Delsarte–Yudin bounds for 78 particles on the sphere S⁷ with the exponential repulsion exp(−1.5r)

N = 78 classical particles lie on the unit sphere in ℝ⁸, and r is the chord between two. The energy E sums exp(−1.5r) over all 3003 pairs, and E₀ is its minimum.

Bounds are rounded outwards (lower ones down, upper ones up). Gaps come from the printed bounds.

Write exp(−1.5r) as f(t), with t = x·y = 1 − r²/2. The zonal polynomials of S⁷ are P₁ = t, P₂ = (8t² − 1)/7, P₃ = (10t³ − 3t)/7, P₄ = (40t⁴ − 20t² + 1)/21, P₅ = (56t⁵ − 40t³ + 5t)/21, P₆ = (896t⁶ − 840t⁴ + 180t² − 5)/231, … By the addition theorem, each structure factor S_k = 1 + (1/39) Σ_pairs P_k(t) is a sum of squares. For h = Σ c_k P_k,
E = 3042 c₀ − 39 h(1) + Σ_pairs (f − h) + 39 Σ_(k≥1) c_k S_k,
so E₀ ≥ 3042 c₀ − 39 h(1) if h ≤ f and c₁, c₂, … ≥ 0.

Where should h touch f? The uniform moments are ⟨t^j⟩ = 0, 1/8, 0, 3/80, 0, 1/64, … If S₁ to S_m vanished, a particle's 77 partners would have Σ t^j = 78⟨t^j⟩ − 1 = −1, 35/4, −1, 77/40, −1, 7/32, … up to j = m. Rule m, the Gauss or Radau quadrature for these sums, puts w partners at each root t of a polynomial. As f's derivatives are nonnegative, its Hermite interpolant there is an h ≤ f. Each has c_k ≥ 0, and proves E₀ ≥ 39 Σ w f. The last column is the rule's own 1 + Σ w P_(m+1)(t), which no real configuration can make negative. All entries are calculated from the unrounded t and w.
m | polynomial | t (w) | f(t) | lower bound | S_(m+1)
1 | 77t + 1 | −0.013 (77) | 0.1182 | 355.0 | −10
2 | (t + 1)(304t − 31) | −1 (8.03), 0.102 (68.97) | 0.04979, 0.1340 | 375.8 | −9.9
3 | 276t² + 28t − 31 | −0.390 (34.21), 0.288 (42.79) | 0.08203, 0.1670 | 388.14 | −1.6
4 | (t + 1)(310t² − 6t − 31) | −1 (1.16), −0.307 (38.82), 0.326 (37.02) | 0.04979, 0.08849, 0.1753 | 389.240 | −0.35
5 | 170t³ + 140t² − 23t − 14 | −0.870 (2.15), −0.285 (38.85), 0.332 (36) | 0.05496, 0.09028, 0.1766 | 389.328 | 3.0
At m = 6, the rule has a root outside (−1, 1). Rule 5 has S₇ = 1.2, S₈ = 0.071, S₉ = 0.87, S₁₀ = 1.3, S₁₁ = 1.2, and nothing negative up to k = 20, so by duality those degrees add nothing.

For an explicit h of degree 5, round the nodes to −0.9, −0.9, −0.3, −0.3, 0.3, 0.3 (doubled where h is tangent). Calculated unrounded and shown to 6 decimals, f's divided differences are
order 0: 0.053716, 0.053716, 0.089039, 0.089039, 0.169513, 0.169513
order 1: 0.041334, 0.058872, 0.08283, 0.134123, 0.214897
order 2: 0.02923, 0.03993, 0.085489, 0.134623
order 3: 0.017834, 0.037966, 0.08189
order 4: 0.016776, 0.036604
order 5: 0.016523
h = 0.053716 + 0.041334(t + 0.9) + 0.02923(t + 0.9)² + 0.017834(t + 0.9)²(t + 0.3) + 0.016776(t + 0.9)²(t + 0.3)² + 0.016523(t + 0.9)²(t + 0.3)²(t − 0.3)
= 0.119788 + 0.126887t + 0.100791t² + 0.078916t³ + 0.051474t⁴ + 0.016523t⁵
= 0.134317 + 0.152627 P₁ + 0.110712 P₂ + 0.063503 P₃ + 0.027024 P₄ + 0.006196 P₅.
Here f − h = (t + 0.9)²(t + 0.3)²(t − 0.3)² f⁽⁶⁾(ξ)/720 ≥ 0, h(1) = 0.494379 and E₀ ≥ 389.31.

The best of 1000 numerical descents has, numerically, 3 kinds of site (64 + 8 + 6), with t from −1 to 0.440. Its verified energy gives 389.328 ≤ E₀ ≤ 389.507. Random positions average 406.07, so the correlation energy (the amount that the upper bound saves) is 16.56. Relative to the correlation energy, the gap is 208% at degree 1, 83% at 2, 8.3% at 3, 1.6% at 4 and 1.1% at 5.

Of the remaining gap of 0.179, Σ (f − h) supplies 53.6% (all shares are uncertified, and from unrounded values). Here the trial's pairs are assigned to the relaxed optimum's nearest shell in t:
r | partners, relaxed | partners, trial | share of gap
1.156 | 36.0 | 36.21 | 37.0%
1.603 | 38.9 | 39.79 | 13.9%
1.934 | 2.15 | 1 | 2.7%
The S_k supply 46.4%. Forbidding P_k at degree 5 adds the last column to the relative gap. A 0 means zero within the solvers' tolerance.
k | c_k | relaxed S_k | trial S_k | share of gap | loss
1 | 0.153 | 0 | 0 | 0% | 997%
2 | 0.112 | 0 | 0.00041 | 1.0% | 207%
3 | 0.0654 | 0 | 0 | 0% | 71%
4 | 0.0287 | 0 | 0.072 | 45.4% | 7.2%
5 | 0.00694 | 0 | 0 | 0% | 0.53%

No slack term can exceed the gap, so a ground state has every r ≥ 0.29 (by interval bounds on the last f − h; the trial's least is 1.059) and S₁ ≤ 0.179/(39c₁) ≤ 0.030, or |Σx| ≤ 1.6.